Bottom of the lowest band, from local energies, in a body-centred tetragonal lattice with space group I4₁/acd

A particle in the infinite continuum has H = −∇² + V, where

V = 8 C₁
C₁ = sin 2x cos y sin z + sin x sin 2y cos z

The coordinates are the phases bᵢ·r of the conventional cell's reciprocal basis, so ∇² = ∂x² + ∂y² + 0.25∂z², with energies in units of ħ²b₁²/2m. Reciprocal vectors G = (h, j, l) have integer entries with h + j + l even, and |G|² = h² + j² + 0.25l². Bound the least energy E₀, which is measured from V's mean.

Bounds are rounded outwards (lower ones down, upper ones up). Percentages come from the printed numbers.

Term by term V ≥ −(8×2) = −16, and subdividing the cell proves V ≥ v = −8.72. To improve on E₀ ≥ −8.72, write H = (∇ + ∇S)†·(∇ + ∇S) + ε, with S real and periodic. Here ε = V + ∇²S − |∇S|² is the local energy of exp(−S). The first term is nonnegative and annihilates exp(−S), so min ε ≤ E₀ ≤ max ε (Barta).

Build S from C₁. Each symmetrized wave C below has −∇²C = tC, so its coefficient in ∇Cᵢ·∇Cⱼ is that in CᵢCⱼ times (tᵢ + tⱼ − t)/2.

wave | t | size at most
C₁ | 5.25 | 2
C₂ = cos x sin y sin 2z | 3 | 1
C₃ = cos 2x − cos 2y | 4 | 2
C₄ = cos 2x cos 2z + cos 2y cos 2z | 5 | 2
C₅ = cos 3x sin y sin 2z − cos x sin 3y sin 2z | 11 | 2
C₆ = cos 4x + cos 4y | 16 | 2
C₇ = cos 4x cos 2z − cos 4y cos 2z | 17 | 2
C₈ = cos 3x sin 3y sin 2z | 19 | 1
C₉ = cos 4x cos 2y − cos 2x cos 4y | 20 | 2
C₁₀ = cos 4x cos 2y cos 2z + cos 2x cos 4y cos 2z | 21 | 2

C₁² = 1/4 + (1/4) C₂ − (1/8) C₃ − (1/8) C₄ − (1/4) C₅ − (1/8) C₆ + (1/8) C₇ − (1/4) C₈ − (1/8) C₉ + (1/8) C₁₀, so |∇C₁|² = 21/16 + (15/16) C₂ − (13/32) C₃ − (11/32) C₄ + (1/16) C₅ + (11/32) C₆ − (13/32) C₇ + (17/16) C₈ + (19/32) C₉ − (21/32) C₁₀

For S = s₁C₁, ε has mean −1.3125 s₁², and its terms include C₁ times 8 − 5.25 s₁.

The coefficient 32/21 would make ∇²S cancel V. Tuned for a term-by-term estimate, S = 0.59 C₁ gives
ε = −0.45688125 + 4.9025 C₁ − 0.32634375 C₂ + 0.141415625 C₃ + 0.119659375 C₄ − 0.02175625 C₅ − 0.119659375 C₆ + 0.141415625 C₇ − 0.36985625 C₈ − 0.206684375 C₉ + 0.228440625 C₁₀.
The waves add up to at most 12.460 in size, so E₀ ≥ −12.92, which is no better than v.

Tuned for the true minimum, S = 0.85 C₁ gives
ε = −0.94828125 + 3.5375 C₁ − 0.67734375 C₂ + 0.293515625 C₃ + 0.248359375 C₄ − 0.04515625 C₅ − 0.248359375 C₆ + 0.293515625 C₇ − 0.76765625 C₈ − 0.428984375 C₉ + 0.474140625 C₁₀.
Subdivision proves −4.15 ≤ ε ≤ 3.9 everywhere.

Since min ε is concave in S, it can be maximized numerically, and then proved by subdivision. The listed waves join S in order of their terms' sizes in the last ε above. The shortfall is measured from the upper end of −2.740 ≤ E₀ ≤ −2.739, which Ritz's method and a Schur complement give in 560 fully symmetric functions (the ground state is positive, so it has that symmetry).

waves in S | rounded coefficient of C₁ | E₀ ≥ | relative shortfall | time
C₁ | 0.85 | −4.15 | 52% | 0.3 s
+ C₉, C₁₀ | 1.0 | −3.77 | 38% | 2.4 s
+ C₂, C₃, C₈ | 1.1 | −3.53 | 29% | 0.7 s
+ C₄, C₅, C₆, C₇ | 1.1 | −3.23 | 18% | 0.8 s
+ 10 more from the previous row's ε | 1.2 | −2.98 | 8.8% | 1.2 s

Add one wave to C₁ and optimize again, for six of the nine others. C₂ with a rounded coefficient of 0.047 gives E₀ ≥ −4.11 (removing 2.8% of the shortfall), C₃ with 0.0071 gives −4.07 (5.7%) and C₉ with −0.0061 gives −4.02 (9.2%). C₇, C₈ and C₁₀ each remove little or nothing.

Second-order perturbation theory gives −8²×(1/4)/5.25 ≈ −3.048, which is provably too low, by about 11% of |E₀|.